Temple and Lehmann bounds for the Cornell potential for bottom–charm mesons in the s wave

In the continuum in three dimensions, H = −0.4∇² + V(r), in GeV and GeV⁻¹, for a reduced mass of 1.25, with V(r) = −0.6/r + 0.2r. Bound the lowest level E with ℓ = 0, using N-term polynomials in r times r e^(−r) or in r² times r e^(−0.35r²) as reduced radial functions. Errors are relative to the kinetic energy.

Bounds are rounded outwards (lower ones down, upper ones up), and Temple's parameter ρ is rounded down. Errors and the gap come from the printed numbers.

Temple's bound, E ≥ ⟨H⟩ − σ²/(ρ − ⟨H⟩) with σ² = ⟨H²⟩ − ⟨H⟩², follows from (H − E)(H − ρ) ≥ 0. It needs a ρ above ⟨H⟩ and no higher than the rest of this sector's spectrum. Interval arithmetic shows V ≥ 0.8466 − 1.496/r. That Coulomb potential, a constant plus 0.4[−b/r] with b = 3.74, adds 0.4[−b²/(2n + 2)²] to that constant for n nodes. It therefore has its second level at 0.8466 + 0.4[−(3.74/4)²] ≈ 0.4969, so take ρ = 0.49. For reference, node counting gives 0.086336131 < E < 0.086336132, with a kinetic energy near 0.449. The tables give the N-term Ritz upper bound, that state's variance and Temple bound, and Lehmann's lower bound. Brackets give errors from the middle of the node count's interval.

For u = r e^(−r), Hu/u = 0.2/r − 0.4 + 0.2r. ⟨1/r⟩ = 1 and ⟨r⟩ = 3/2 = 1.5, so ⟨H⟩ ≈ 0.100000. The square is 0.04/r² − 0.16/r + 0.24 − 0.16r + 0.04r², so ⟨H²⟩ ≈ 0.08000 − 0.16000 + 0.24000 − 0.24000 + 0.12000 ≈ 0.04000 and σ² ≈ 0.03000. Temple subtracts 0.03000/0.3900 ≈ 0.07692.
With u normalized and ru added, the matrices of 1, H and H² are S ≈ [[1, 1.5], [1.5, 3]], H ≈ [[0.1, 0.2], [0.2, 1]] and G ≈ [[0.04, −0.02], [−0.02, 1.02]]. From the unrounded entries, Ritz's equation is λ² − 0.933333λ + 0.0800000 ≈ 0. Lehmann's bound, the best Temple bound in the span, is the root below ρ of det(G − ρH − λ(H − ρS)), here λ² − 3.19388λ + 0.181627 ≈ 0.
N | Ritz | its σ² | its Temple bound | Lehmann
1 | 0.100 (3.0%) | 0.0300 | 0.023 (14%) | 0.023 (14%)
2 | 0.0955 (2.0%) | 0.0545 | −0.043 (29%) | 0.057 (6.5%)
3 | 0.0885 (0.48%) | 0.00813 | 0.068 (4.1%) | 0.0818 (1.0%)
4 | 0.086416 (0.018%) | 0.000368 | 0.08550 (0.19%) | 0.08589 (0.099%)
6 | 0.086355 (0.0042%) | 0.000211 | 0.08583 (0.11%) | 0.08621 (0.028%)
8 | 0.08633630 (0.000038%) | 5.78×10⁻⁶ | 0.086321 (0.0034%) | 0.0863332 (0.00065%)
At N = 8 (70 ms), the Ritz state's innermost 1% of probability carries 86% of σ², and its outermost 1% carries 2%. The node count's ρ = 0.725 would take Lehmann's bound to 0.08633514 (0.00022%).

For u = r e^(−0.35r²), Hu/u = −0.6/r + 0.84 + 0.2r − 0.196r². ⟨1/r⟩ = √70/(5√π) ≈ 0.9440697, ⟨r⟩ = 2√70/(7√π) ≈ 1.348671 and ⟨r²⟩ = 15/7 ≈ 2.142857, so ⟨H⟩ ≈ 0.123292. The square is 0.36/r² − 1.008/r + 0.4656 + 0.5712r − 0.28928r² − 0.0784r³ + 0.038416r⁴, so ⟨H²⟩ ≈ 0.50400 − 0.95162 + 0.46560 + 0.77036 − 0.61989 − 0.30210 + 0.29400 ≈ 0.16035 and σ² ≈ 0.14515. Temple subtracts 0.14515/0.36671 ≈ 0.3958.
Adding r²u gives S ≈ [[1, 2.14286], [2.14286, 7.65306]], H ≈ [[0.123292, 0.261467], [0.261467, 3.348]] and G ≈ [[0.160351, 0.157624], [0.157624, 3.27019]]. From the unrounded entries, Ritz's equation is λ² − 1.03586λ + 0.112510 ≈ 0. Lehmann's is λ² − 1.24640λ − 0.341493 ≈ 0.
N | Ritz | its σ² | its Temple bound | Lehmann
1 | 0.124 (8.4%) | 0.145 | −0.273 (80%) | −0.273 (80%)
2 | 0.124 (8.4%) | 0.1447 | −0.272 (80%) | −0.232 (71%)
3 | 0.101 (3.3%) | 0.126 | −0.223 (69%) | −0.136 (50%)
4 | 0.100 (3.0%) | 0.1266 | −0.225 (69%) | −0.134 (49%)
6 | 0.0937 (1.6%) | 0.1174 | −0.203 (64%) | −0.110 (44%)
8 | 0.0913 (1.1%) | 0.110 | −0.185 (60%) | −0.098 (41%)
At N = 8 (0.1 s), the Ritz state's innermost 1% of probability carries 82% of σ², and its outermost 1% carries 1%.

With ρ = 0.49, the tables give at best 0.0863332 ≤ E ≤ 0.08633630, a gap of 0.00069%.